Delsarte–Yudin and Cohn–Woo three-point bounds for 36 particles on the sphere S⁷ with the Riesz repulsion 1/r⁵

N = 36 classical particles lie on the unit sphere in ℝ⁸, and r is the chord between two. The energy E sums 1/r⁵ over all 630 pairs, and E₀ is its minimum.

Bounds are rounded outwards (lower ones down, upper ones up). The percentages that pairs and triples leave or close come from the printed bounds.

With t = x·y = 1 − r²/2, a pair has f(t) = 1/(2 − 2t)^(5/2). The zonal polynomials of S⁷ are P₁ = t, P₂ = (8t² − 1)/7, P₃ = (10t³ − 3t)/7, P₄ = (40t⁴ − 20t² + 1)/21, … By the addition theorem, each structure factor S_k = 1 + (1/18) Σ_pairs P_k(t) is a sum of squares. For h = Σ c_k P_k,
E = 648 c₀ − 18 h(1) + Σ_pairs (f − h) + 18 Σ_(k≥1) c_k S_k,
so E₀ ≥ 648 c₀ − 18 h(1) if h ≤ f and c₁, c₂, … ≥ 0.

Where should h touch f? The uniform moments are ⟨t^j⟩ = 0, 1/8, 0, 3/80, … If S₁ to S_m vanished, a particle's 35 partners would have Σ t^j = 36⟨t^j⟩ − 1 = −1, 7/2, −1, 7/20, … up to j = m. Rule m, the Gauss or Radau quadrature for these sums, puts w partners at each root t of a polynomial. As f's derivatives are nonnegative, its Hermite interpolant there is an h ≤ f. Each has c_k ≥ 0, and proves E₀ ≥ 18 Σ w f. The last column is the rule's own 1 + Σ w P_(m+1)(t), which no real configuration can make negative. All entries are calculated from the unrounded t and w.
m | polynomial | t (w) | f(t) | lower bound | S_(m+1)
1 | 35t + 1 | −1/35 (35) | 0.1648 | 103.7 | −4.0
2 | (t + 1)(68t − 5) | −1 (3.33), 0.074 (31.67) | 0.03125, 0.2140 | 123.8 | −3.3
3 | 54t² + 14t − 5 | −0.460 (12.15), 0.201 (22.85) | 0.06859, 0.3099 | 142.44 | 0.44
At m = 4 the rule needs w = −0.67 at t = −1. Rule 3 has S₅ = 2.0, S₆ = 1.3, S₇ = 0.38, S₈ = 0.92, S₉ = 1.2, and nothing negative up to k = 16, so by duality those degrees add nothing.

For an explicit h of degree 3, round the nodes to −0.5, −0.5, 0.2, 0.2 (doubled where h is tangent). Calculated unrounded and shown to 5 decimals, f's divided differences are
order 0: 0.06415, 0.06415, 0.30882, 0.30882
order 1: 0.10692, 0.34952, 0.96505
order 2: 0.34658, 0.87932
order 3: 0.76106
h = 0.06415 + 0.10692(t + 0.5) + 0.34658(t + 0.5)² + 0.76106(t + 0.5)²(t − 0.2)
= 0.1662 + 0.49155t + 0.95543t² + 0.76106t³
= 0.28563 + 0.71987 P₁ + 0.836 P₂ + 0.53274 P₃.
Here f − h = (t + 0.5)²(t − 0.2)² f⁽⁴⁾(ξ)/24 ≥ 0, h(1) = 2.3742 and E₀ ≥ 142.3.

Could real particles follow rule 3? Call its shells A, B. The polynomials ℓ_a = Σ ℓ_ak P_k that are 1 on shell a and 0 on the others are 0.304 − 1.5117 P₁, 0.696 + 1.5117 P₁. Sums of their products would be uniform averages, so a pair in shell c, at t, would carry 36 Σ ℓ_ak ℓ_bk P_k(t)/n_k − ℓ_a(1)δ_bc − ℓ_b(1)δ_ac triangles with the other sides a and b, where n_k = 1, 8 counts harmonics. The table uses the unrounded t and ℓ.
ab on c | Gram determinant | count
AA on A | 0.169 | 1.009
AB on A | 0.621 | 10.144
BB on A | 0.67 | 12.703
AA on B | 0.621 | 5.396
AB on B | 0.67 | 6.757
BB on B | 0.895 | 15.09
The counts aren't all integers. About one particle, each of its B partners would see others at azimuthal cosines −0.522 (×6.757), 0.167 (×15.09), so (from the unrounded values) their structure factors on S⁶ would start 0, 0, 0.17, 0.88, 1.95, 0.97.

For three distinct particles x, y, z let u = x·y, v = x·z, p = y·z − uv and q = (1 − u²)(1 − v²). The zonal polynomials of the azimuths about x become Q₀ = 1, Q₁ = p, Q₂ = (7p² − q)/6, Q₃ = (3p³ − pq)/2, Q₄ = (33p⁴ − 18p²q + q²)/16, Q₅ = (143p⁵ − 110p³q + 15pq²)/48, … Averaged over triples, M_k[i, j] = 34⟨u^i v^j Q_k⟩ + ⟨u^(i+j) (1 − u²)^k⟩ is positive semidefinite, by the same addition theorem, and the Gram determinant requires q ≥ p². A semidefinite program adds this up to total degree D, and interval arithmetic verifies its bound.
D | moments | nearest shells t (w) with w > 0.06, uncertified | lower bound | seconds
6 | 22 | −0.46 (12.2), 0.2 (22.8) | no gain | 0.2
8 | 40 | −0.46 (12.2), 0.2 (22.8) | no gain | 0.3
10 | 66 | −0.46 (12.2), 0.2 (22.8) | no gain | 0.6
12 | 101 | −0.46 (12.2), 0.2 (22.8) | no gain | 1.7

The best of 1000 numerical descents has, numerically, 4 kinds of site (20 + 10 + 4 + 2), with t from −0.681 to 0.325. Its verified energy gives 142.44 ≤ E₀ ≤ 144.54. Pairs alone leave 1.5% of the upper bound. Triples close 0% of that at D = 6, 0% at D = 8, 0% at D = 10 and 0% at D = 12, leaving 1.5%.